A Delsarte–Yudin test of an eigenspace embedding of the polar graph of O⁻(8, 2) as a ground state of 1/r² on S⁸³

N = 119 classical particles lie on the unit sphere in ℝ⁸⁴, and r is the chord between two. The energy E sums 1/r² over all 7021 pairs, and E₀ is its minimum. The candidate is the vertices of the polar graph of O⁻(8, 2), which is distance-regular with intersection array {54, 32; 1, 27}, projected on the eigenspace 3 of its adjacency matrix and normalized.

Bounds are rounded outwards (lower ones down, upper ones up). Unlike other decimals, differences from a bound (also as percentages) use its printed value.

A vertex has 54, 64 others at graph distances 1, 2. The eigenvalue equation for the inner products t_i at distance i reads 54t₁ = 3, 1 + 21t₁ + 32t₂ = 3t₁, so they are 1/18, −1/16. Their squares sum to 17/12 over all vertices, which confirms the dimension 119/(17/12) = 84.

With t = x·y = 1 − r²/2, a pair has f(t) = 1/(2 − 2t). The zonal polynomials of S⁸³ are P₁ = t, P₂ = (84t² − 1)/83, P₃ = (86t³ − 3t)/83, … Decimals are calculated from unrounded values, and then rounded.
t | partners n | f | P₂ | P₃
−1/16 | 64 | 8/17 | −43/5312 | 341/169984
1/18 | 54 | 9/17 | −20/2241 | −443/242028
So E/N = ½ Σ n f = 499/17. The candidate's structure factors S_k = 1 + Σ n P_k are S₁ = 0, S₂ = 0, S₃ = 73831/71712, so it's a 2-design. Any configuration's S_k are sums of squares, and for h = Σ c_k P_k,
2E/N = 119c₀ − h(1) + Σ n (f − h) + Σ_(k≥1) c_k S_k.
A bound needs h ≤ f and c₁, c₂, … ≥ 0.

Interpolating f at its own −1/16, −1/16, 1/18, 1/18 gives Newton coefficients 8/17, 128/289, 2304/4913, 41472/83521, and h = 295824/584647 + 0.5173393 P₁ + (290832/584647) P₂ + 0.4792244 P₃. It proves E₀/N ≥ 29.1062, and misses the candidate by (c₃S₃)/2 ≈ 0.247.

In an ideal 2-design, the 118 partners would have Σt = −1, Σt² = 5/12. Radau quadrature puts them at −1 and the root of 1404t + 7, that is at −1, −0.005, with weights 0.41, 117.59. Let h touch f nearby. The divided differences of f at −1, 0, 0 are
order 0: 1/4, 1/2, 1/2
order 1: 1/4, 1/2
order 2: 1/4
Newton's products expand as
t + 1 = 1 + P₁
(t + 1)t = 1/84 + P₁ + (83/84) P₂
So h = 169/336 + (1/2) P₁ + (83/336) P₂. The slack f − h = (1/4)(t + 1)t²/(1 − t) is nonnegative on [−1, 1). Hence E₀/N ≥ (119c₀ − h(1))/2 = (119 × 169/336 − 5/4)/2, and
29.3020 ≤ E₀/N ≤ 29.3530.

These bounds differ by 0.0510, which is 10% of the 0.511 saved over random positions. Of the slack, 54.2% comes from t = −1/16 and 45.8% from t = 1/18.

Lower degrees give 29.25 (degree 1, contacts at −0.008).